O(8) quantum rotors on the zigzag chain

Each site of the infinite zigzag chain (short bonds join i to i + 1, and long bonds i to i + 2) has a unit vector n with 8 components, whose squared angular momentum L² has levels l(l + 6). A site has 2 short bonds and 2 long bonds.
H = ½ Σ L_i² − 10 Σ_short n_i·n_j − (5/2) Σ_long n_i·n_j.
Bound the ground-state energy per site, e.

Bounds are rounded outwards (lower ones down, upper ones up). Gaps come from the printed bounds.

Write the coupling as −(25/2)n·γn, where the matrix γ has 0.4 on short bonds and 0.1 on long bonds. Then −1 ≤ γ ≤ 1, and dropping L² gives e ≥ −25/2. Next give each bond the share |γ_ij| of its ends' kinetic energy. Its ground state is rotation invariant, and there it is |γ_ij| times the pendulum L² − 25 cos θ, with cos θ = n_i·n_j, which is tridiagonal on the zonal harmonics C_l, since cos θ C_l = ((l + 6)C_(l+1) + l C_(l−1))/(2l + 6). Its off-diagonal entries are negative, so putting any positive numbers in place of the C_l bounds it by the least ratio of a row's value to its C_l. Successive ratios C_l/C_(l−1) = 0.323, 0.248, 0.195, 0.159, 0.171, 1, 1, … give at least −8.103. The shares add up to ½ per site, so e ≥ −4.052.

Completing a square gives L_i² ≥ div F_i − F_i² for any tangent field F_i. For a matrix B = b(γ), let F_i be the part of (Bn)_i tangent to the sphere, and s = n_i·(Bn)_i. Then L_i² ≥ 7(B_ii − s) + s² − (Bn)_i², and s² − 7s ≥ −49/4. What is left of H is a quadratic form in unit vectors, which its extreme eigenvalue bounds, so
e ≥ (7/2) tr b − 49/8 − ½ max(b² + 25γ),
with the trace taken per site and the maximum over −1 ≤ γ ≤ 1. Closed walks, with steps u = 0.4 and v = 0.1, give tr γ² = 2u² + 2v² = 0.34, tr γ³ = 6u²v = 0.096, tr γ⁴ = 6u⁴ + 24u²v² + 6v⁴ = 0.1926, tr γ⁵ = 40u⁴v + 60u²v³ = 0.112 and tr γ⁶ = 20u⁶ + 210u⁴v² + 180u²v⁴ + 20v⁶ = 0.13858, while tr γ = 0.
b = 4.86 − 2.57γ has tr b = 4.86 and b² + 25γ = 23.6196 + 0.0196γ + 6.6049γ² ≤ 30.245, so e ≥ −4.238.
b = 5.18 − 2.71γ − 0.9γ² has tr b = 4.874 and b² + 25γ = 26.8324 − 3.0756γ − 1.9799γ² + 4.878γ³ + 0.81γ⁴ ≤ 27.47, so e ≥ −2.801.
b = 5.19 − 2.48γ − 0.88γ² − 0.42γ³ has tr b = 4.85048 and b² + 25γ = 26.9361 − 0.7424γ − 2.984γ² + 0.0052γ³ + 2.8576γ⁴ + 0.7392γ⁵ + 0.1764γ⁶ ≤ 26.989, so e ≥ −2.643.
The spherical model's b = √(25.803 − 25γ) has tr b ≥ 4.7506 by Gauss quadrature, so e ≥ −2.400.

From above, independent rotors with |ψ|² = exp(κ cos θ) have ⟨cos θ⟩ = m(κ) = I₄(κ)/I₃(κ) and energy (7/8)κm − (25/2)m². At κ = 5.6, m = 0.53022 and e ≤ −0.916. The bound from a Jastrow state, |ψ|² = exp(−0.22 × potential energy), is only −1.371. Let |ψ|² be the distribution of the directions of Gaussian vectors, each component with covariance R = (25 + 1.5 − 25γ)^(−1/2). Their correlation ρ ≥ 0.34458 and 0.22707 across bonds gives ⟨n_i·n_j⟩ = (1225π/4096)ρ ₂F₁(½, ½; 5; ρ²) ≥ 0.32572 and 0.21390. The kinetic energy is ⅛ of the Fisher information under rotations, which forgetting the lengths can't raise. So it is at most 7(R_ii (R⁻¹)_ii − 1) ≤ 1.8977, and e ≤ 1.8977 − 10 × 0.32572 − 5/2 × 0.21390 ≤ −1.894.

The table collects the lower bounds, by the degree of b. Gaps to −1.894 are relative to the best trial state's |e|, 1.894.
method | e ≥ | gap | seconds
single bonds | −4.052 | 114% | –
degree 1 | −4.238 | 124% | 0.002
degree 2 | −2.801 | 48% | 0.005
degree 3 | −2.643 | 40% | 0.004
degree 5 | −2.463 | 30% | 0.007
degree 8 | −2.411 | 27% | 0.04
square root | −2.400 | 27% | 0.1
So −2.400 ≤ e ≤ −1.894. Second-order perturbation theory gives −(100 + 25/4)/56 ≈ −1.897, which isn't excluded. Spin waves give −25/2 + 7/2 × 4.621 ≈ 3.67, above a trial state.

With the coupling scaled, and the better lower bound's gap relative to the size of the upper bound:
factor | e ≥ (bonds) | e ≥ (square root) | e ≤ | state | gap
1/8 | −0.0865 | −0.0351 | −0.0293 | Jastrow | 20%
1/4 | −0.338 | −0.145 | −0.114 | Jastrow | 27%
1/2 | −1.238 | −0.602 | −0.460 | Gaussian | 31%
2 | −11.52 | −8.25 | −6.92 | Gaussian | 19%
4 | −29.34 | −23.78 | −21.14 | Gaussian | 12%
16 | −154.74 | −141.43 | −135.72 | product | 4.2%